The ground-state spin of V₁₅ as a triangle between two hexagons

Sites 1…12 are V³⁺ (s = 1); sites 13, 14, 15 are V⁴⁺ (s = 1/2). H = Σ J Sᵢ·Sⱼ over 24 bonds (model values, cm⁻¹):
J = 30 on 1–6, 2–3, 4–5, 7–12, 8–9, 10–11
J = 20 on 2–13, 4–14, 6–15, 8–13, 10–14, 12–15
J = −10 on 1–2, 1–3, 1–5, 3–4, 3–5, 5–6, 7–8, 7–9, 7–11, 9–10, 9–11, 11–12
Without diagonalizing, which total spin from 1/2 to 27/2 has the least energy E(S)? M is the total Sᶻ.

Bounds are rounded outwards (lower ones down, upper ones up). Differences and the percentage come from the printed bounds.

Lieb–Mattis fails on the loop 1–2–3–1, with its 1 antiferromagnetic bond. A best collinear state turns 2, 4, 6, 8, 10, 12 down and frustrates 1–2, 3–4, 5–6, 7–8, 9–10, 11–12, for an energy −360 + 2×60 = −240 and |M| = 3/2. Others tie with it at |M| = 1/2. A matrix-product state certifies E(3/2) ≤ −402.6. Any sector with a lower bound above that is out.

Split H − 51M into solvable pieces, whose minima add up to a lower bound. S(A) sums the spins on the sites A, and a ⊗ b → c gives the sizes of two spins and of their sum. M′ is a piece's own M:
  −10 S₁·S₂ is least at 1 ⊗ 1 → 2: 10×(−1) = −10; likewise S₃·S₄, S₅·S₆, S₇·S₈, S₉·S₁₀ and S₁₁·S₁₂
  −10 S₁·S₃ is least at 1 ⊗ 1 → 2: 10×(−1) = −10; likewise S₁·S₅, S₃·S₅, S₇·S₉, S₇·S₁₁ and S₉·S₁₁
  13 S₁·S₆ − 25.5M′ is least at 1 ⊗ 1 → 1: 13×(−1) − 25.5×1 = −38.5; likewise S₂·S₃, S₄·S₅, S₇·S₁₂, S₈·S₉ and S₁₀·S₁₁
  17 S₂·S(3,13) − 25.5M′ is least at 1 ⊗ 3/2 → 1/2: 17×(−2.5) − 25.5×(1/2) = −55.25; likewise S₄·S(5,14), S₆·S(1,15), S₈·S(9,13), S₁₀·S(11,14) and S₁₂·S(7,15)
  3 S₁₃·S(2,8) is least at 1/2 ⊗ 2 → 3/2: 3×(−1.5) = −4.5; likewise S₁₄·S(4,10) and S₁₅·S(6,12)
Bonds in several pieces get their full J: 17 + 13 = 30 on 1–6; 17 + 3 = 20 on 2–13 (and bonds equivalent by symmetry). The pieces' fields total 2×25.5 = 51 on every site. The sum is −6×10 − 6×10 − 6×38.5 − 6×55.25 − 3×4.5 = −696, so at M = S, E(S) ≥ −696 + 51S. That reaches −402.6 at S ≈ 5.75, and excludes S ≥ 13/2.

A moment bound minimizes ⟨H⟩ requiring only ⟨O†O⟩ ≥ 0 for spin polynomials O of a given degree (at degree 3, scalars and vectors on connected sites), and that S² acts as S(S+1) in the moments used. Optimality adds two facts about a sector's lowest state: ⟨[H, Sᵢ·Sⱼ×Sₖ]⟩ = 0, and ⟨[O, [H, O]]⟩ ≥ 0 for O = Σ c Sᵢ·Sⱼ. Certified bounds on E(S) (costs are for S = 3/2), with a dash where one wasn't run:
S | multiplets | degree 1 (19 moments, <0.1 s) ≥ | degree 2 (906, 3 s) ≥ | + optimality (906, 5 s) ≥ | + degree 3 (2954, 18 s) ≥ | trial ≤
1/2 | 57,346 | −521.46 | −404.51 | −402.77 | −399.30 | −398.57
3/2 | 98,123 | −524.35 | −407.09 | −405.71 | −403.05 | −402.60
5/2 | 113,268 | −526.95 | −395.33 | −393.38 | −384.02 | −378.04
7/2 | 104,236 | −524.00 | −374.85 | – | – | –
9/2 | 80,300 | −513.73 | −348.39 | – | – | –
11/2 | 52,701 | −496.82 | −316.56 | – | – | –
The spins not listed are already excluded.

Degree 1 removes none; degree 2 removes S = 5/2 to 11/2; optimality removes none; degree 3 removes S = 1/2. E(3/2) is enclosed to 0.45 cm⁻¹ (0.11% of 402.6). So the ground state has S = 3/2. The lowest level of another spin lies between −399.3 + 402.6 = 3.3 and −398.57 + 403.05 = 4.48 cm⁻¹ higher.

Uncertified mean ⟨Sᶻᵢ⟩ at M = S = 3/2 in the last relaxation (trial state in brackets): 0.39 (0.39) on {1,3,5,7,9,11}, −0.28 (−0.28) on {2,4,6,8,10,12}, 0.27 (0.27) on {13,14,15}. Over all sites they add up to M, apart from rounding.